Exactly solvable pieces for the spin-3/2 Heisenberg model on the stacked honeycomb lattice, J = (1/3, −1)

Spins 3/2 sit on the infinite stacked honeycomb lattice (identical layers directly above each other). Its 3D cell has two sites (A1, A2), and A2(−1,0,0) is A2 shifted by (−1,0,0) cells. Each cell's five bonds form two symmetry classes:
class 1, J₁ = 1/3: A1–A2, A1–A2(−1,0,0), A1–A2(0,−1,0) (in a layer, making sheets)
class 2, J₂ = −1: A1–A1(0,0,1), A2–A2(0,0,1) (between layers, making chains)
H = Σ J Sᵢ·Sⱼ counts each bond once, with ħ = 1. Bound the ground-state energy per site, e.

Decimal bounds are rounded outwards (lower ones down, upper ones up). Gaps and percentages come from the printed numbers.

Let cₖ be the mean of ⟨S·S⟩ over class k. The classes have 3/2 and 1 bonds per site, so e = (1/2)c₁ − c₂. An operator inequality on a small piece, averaged over its symmetry copies, constrains c₁ and c₂ in any state. Minimizing e under such constraints gives a lower bound. A piece's sites are numbered as listed, and a sum of spins shares its letter with its quantum number.

Single bonds allow −15/4 ≤ c₁, c₂ ≤ 9/4, so e ≥ −33/8, with the optimum c = (−15/4, 9/4).

Stars.
(a) On the three-arm star {A1, A2, A2(−1,0,0), A2(0,−1,0)}, K = S₂+S₃+S₄ and T = S₁+K give S₁·K = (1/2)T(T+1) − (1/2)K(K+1) − 15/8, with minimum −33/4 at (K, T) = (9/2, 3) (next −27/4 at (7/2, 2), then −21/4 at (5/2, 1)). Its three bonds of class 1 give 3c₁ ≥ −33/4, which the last optimum's −45/4 violates.
By c₂ ≤ 9/4 and (a), e = (−c₂) + (1/6)(3c₁) ≥ −9/4 − 11/8 = −29/8, now at c = (−11/4, 9/4).

Complete multipartite pieces gain nothing, as c = (−11/4, 9/4) still satisfies the one inequality kept for these pieces: 2c₁ + 2c₂ ≥ −12, from equal weights on the square {A1, A2(0,0,1), A2, A1(0,0,1)} (opposite corners first).

Trial states give upper bounds.
Put A2 down and A1 up in every cell. Then 3 of 3 and 0 of 2 bonds are antiparallel, so c = (−9/4, 9/4) and e ≤ −27/8 = −3.375.
On each antiparallel bond, with i up and j down, now apply exp(−2iθ SˣᵢSʸⱼ), and write s = sin θ, u = cos θ. These gates commute, and a partner of spin S shortens a site's mean spin by u^(2S). Summing 2S over a site's partners gives m = 9. With g = uᵐ⁻¹, a gated bond's ⟨S·S⟩ is multiplied by gᵢgⱼ + s(gᵢ + gⱼ), and any other's by u^(2S) for each partner that its ends don't share:
  c₁ = −(9/4)u¹⁶ − (9/2)su⁸
  c₂ = (9/4)u¹⁸
At s = 0.04, c ≈ (−2.4002, 2.2178) and e ≤ −3.4179.

Each row keeps the pieces above it, except in the last column. Gaps run from the exact fractions above to the −3.4179 of the gated state, relative to its magnitude.
pieces added | inequalities kept for these pieces (the strongest for each left side) | e ≥ | gap | e ≥ from these and single bonds
single bonds | 4 | −4.1250 | 21% | −4.1250
stars | 7 | −3.6250 | 6.1% | −3.6250
complete multipartite pieces | 1 | −3.6250 | 6.1% | −4.1250
Of the inequalities kept in all rows together, six aren't printed above, as no bound in the table needs them.

So −3.6250 ≤ e ≤ −3.4179. The gated state leaves slack 0.0322 in c₂ ≤ 9/4 and 1.0494 in (a). Multiplied by 1 and 1/6, that is 16% and 84% of the gap of 0.2071. With e ≤ −3.4179, single bonds and the lettered inequalities force −2.750 ≤ c₁ ≤ −2.335; c₂ ≥ 2.042. Separable pairs have c₁ ≥ −9/4, so there are entangled bonds in class 1.